Classical Heisenberg spins on the square-kagome lattice, with J₁, J₂ and J₃

The infinite square-kagome lattice has sites (−1,−1), (1,−1), (−1,1), (1,1) of type A and (3,0), (0,3) of type B, repeated with periods (6,0) and (0,6), with metric R² = x² + y². Each site has a classical unit vector S in three dimensions, and H = Σ J Sᵢ·Sⱼ, counting each pair once, with couplings labelled by symmetry class.

class | R² | example | pairs per site
1 | 4 | (−1,1) to (1,1), A–A | 2/3
2 | 5 | (1,1) to (3,0), A–B | 4/3
3 | 8 | (−1,−1) to (1,1), A–A | 1/3

Bound the ground-state energy per site, E₀, for (J₁, J₂, J₃) = (−5, −1, 2), (6, 3, 2), (6, −3, 1) and (12, 5, 4).

Decimal bounds are rounded outwards (lower ones down, upper ones up). Gaps come from the printed bounds.

The Luttinger–Tisza method relaxes |S| = 1 on every site to ⟨|S|²⟩ = 1 on average. The energy is then a quadratic form in Fourier modes, so E₀ ≥ min λ(k), where λ is the lowest eigenvalue of Λ = ½ Σ J e^(ik·r), summed over the separations r from one sublattice to another. Here k·r = ux + vy, and the sublattices are those of (1,1), (1,−1), (−1,1), (−1,−1), (0,3) and (3,0). The nonzero upper entries are
Λ₁₂ = Λ₃₄ = (1/2)J₁ e^(−2iv)
Λ₁₃ = Λ₂₄ = (1/2)J₁ e^(−2iu)
Λ₁₄ = (1/2)J₃ e^(i(−2u−2v))
Λ₁₅ = (1/2)J₂ e^(i(−u+2v))
Λ₁₆ = (1/2)J₂ e^(i(2u−v))
Λ₂₃ = (1/2)J₃ e^(i(−2u+2v))
Λ₂₅ = (1/2)J₂ e^(i(−u−2v))
Λ₂₆ = (1/2)J₂ e^(i(2u+v))
Λ₃₅ = (1/2)J₂ e^(i(u+2v))
Λ₃₆ = (1/2)J₂ e^(i(−2u−v))
Λ₄₅ = (1/2)J₂ e^(i(u−2v))
Λ₄₆ = (1/2)J₂ e^(i(−2u+v))

Symmetric points of the zone, with some exact eigenvalues, are:
k₁ = (0°, 0°): −J₃/2 (×2), (J₃ − 2J₁)/2, 0, and two more
k₂ = (30°, 0°): −J₃/2, (J₃ − 2J₁)/2, and four more
k₃ = (30°, 30°): (J₃ − 2J₁)/2, (2J₁ + J₃)/2, and four more

For (−5, −1, 2), in terms of each class's mean C = ⟨Sᵢ·Sⱼ⟩, the energy per site is E = −(10/3)C₁ − (4/3)C₂ + (2/3)C₃ ≥ −16/3. A squared sum of the spins a, b, c, … of a cluster is never negative, and averaging it over the cluster's symmetry images constrains these means. Brackets give the classes of its pairs. Elaborate squares can do better than simple ones, but are listed only where they match the best bound from λ.
On the right triangle a (1,−1), b (−1,1), c (1,1) [ac, bc in class 1; ab in 3], ⟨|2c − a − b|²⟩ = 6 − 8C₁ + 2C₃, so L₁ = 3 − 4C₁ + C₃ ≥ 0. So E + 4 = (2/3)L₁ + (2/3)(1 − C₁) + (4/3)(1 − C₂) ≥ 0.
In floating point, λ = −4.4495, −4.2361, −4 at the symmetric points. The least found is −4.4495, at k₁. That is weaker than the bound so far. The eigenvector at (0°, 0°) would need |S|² = (1.36, 1.36, 1.36, 1.36, 0.28, 0.28) on the sublattices.
Lyons and Kaplan fix ⟨|S|²⟩ on each type of site, so a shift of Λ’s diagonal that sums to zero costs unit spins nothing. Adding 1 on A and −2 on B lifts the least λ to −4, at k₁.
Collinear spins at azimuth k·r + φ on the site at r (one φ for each sublattice), with k = (0°, 0°), φ = (0°, 0°, 0°, 0°, 0°, 0°), all at polar angle 90° (as whenever none is given), have C = (1, 1, 1) and E = −4. So E₀ = −4. Relative to the size of the upper bound, the gaps were 33% (bonds) and 0 (squares).

For (6, 3, 2), E = 4C₁ + 4C₂ + (2/3)C₃ ≥ −26/3.
On the triangle a (1,−1), b (3,0), c (1,1) [ac in 1; ab, bc in 2], L₂ = ⟨|a + b + c|²⟩ = 3 + 2C₁ + 4C₂ ≥ 0.
On the square a (−1,−1), b (1,−1), c (−1,1), d (1,1) [ab, ac, bd, cd in 1; ad, bc in 3], ⟨|a + b + c + d|²⟩ = 4 + 8C₁ + 4C₃, so L₃ = 1 + 2C₁ + C₃ ≥ 0. So E + 13/3 = L₂ + (2/3)L₃ + (2/3)(1 + C₁) ≥ 0.
Here λ = −5, −5, −5 at the symmetric points. The least found is −5, at every k sampled. That is weaker than the bound so far.
Adding 11/12 on A and −11/6 on B lifts the least λ to −49/12, at every k sampled. A grid of N steps along each reciprocal period misses at most B(2π/N)²/8, where B sums bounds on Λ's second derivatives in those phases. With B = 4/3, the grid N = 512 (refined only where needed, in interval arithmetic) has the least λ = −49/12, and so proves E₀ ≥ −4.0834, in 10 s.
Coplanar spins with k = (36.6°, 23.4°), φ = (0°, −93.8°, −146.2°, 120°, −120°, 60°) have C = (−0.77273, −0.33709, 0.59712) and E ≤ −4.0412. Noncoplanar spins with k = (30°, 30°), φ = (0°, −30°, 150°, −60°, −165°, 105°) and polar angles (148°, 32°, 32°, 148°, 90°, 90°) have C = (−0.7192, −0.3747, 0.4384) and E ≤ −4.0833. So −4.0834 ≤ E₀ ≤ −4.0833. The gaps were 112% (bonds), 6.1% (squares) and 0.0024% (Lyons–Kaplan, all from the grid and rounding).

For (6, −3, 1), E = 4C₁ − 4C₂ + (1/3)C₃ ≥ −25/3.
On the sites of L₂, L₄ = ⟨|a − b + c|²⟩ = 3 + 2C₁ − 4C₂ ≥ 0. So E + 14/3 = (1/3)L₃ + L₄ + (4/3)(1 + C₁) ≥ 0.
Here λ = −11/2, −11/2, −11/2 at the symmetric points. The least found is −11/2, at every k sampled. That is weaker than the bound so far.
Adding 16/13 on A and −32/13 on B lifts the least λ to −4.2692, at every k sampled. With B = 4/3, the grid N = 512 has the least λ = −4.2692, and so proves E₀ ≥ −4.2693, in 10 s.
Coplanar spins with k = (24.4°, 24.4°), φ = (0°, −97.5°, −97.5°, 165°, −97.5°, −97.5°) have C = (−0.83195, 0.28987, 0.69215) and E ≤ −4.2565. Noncoplanar spins with k = (30°, 30°), φ = (180°, 150°, −30°, 120°, −165°, 105°) and polar angles (25.1°, 154.9°, 154.9°, 25.1°, 90°, 90°) have C = (−0.82005, 0.29995, 0.64011) and E ≤ −4.2666. So −4.2693 ≤ E₀ ≤ −4.2666. The gaps were 95% (bonds), 9.4% (squares) and 0.063% (Lyons–Kaplan).

For (12, 5, 4), E = 8C₁ + (20/3)C₂ + (4/3)C₃ ≥ −16. Better, E + 25/3 = (5/3)L₂ + (4/3)L₃ + 2(1 + C₁) ≥ 0.
Here λ = −10, −10, −10 at the symmetric points. The least found is −10, at every k sampled. That is weaker than the bound so far.
Adding 55/24 on A and −55/12 on B lifts the least λ to −7.7083, at every k sampled. With B = 89/36, the grid N = 512 has the least λ = −7.7083, and so proves E₀ ≥ −7.7084, in 10 s.
Coplanar spins with k = (24.4°, 24.4°), φ = (0°, −97.6°, −97.6°, 164.7°, 82.4°, 82.4°) have C = (−0.833404, −0.288614, 0.694562) and E ≤ −7.6652. Noncoplanar spins with k = (90°, 30°), φ = (180°, −30°, −90°, −120°, −15°, −105°) and polar angles (26.2°, 153.8°, 153.8°, 26.2°, 90°, 90°) have C = (−0.805073, −0.312192, 0.610145) and E ≤ −7.7083. So −7.7084 ≤ E₀ ≤ −7.7083. The gaps were 108% (bonds), 8.1% (squares) and 0.0013% (Lyons–Kaplan, all from the grid and rounding).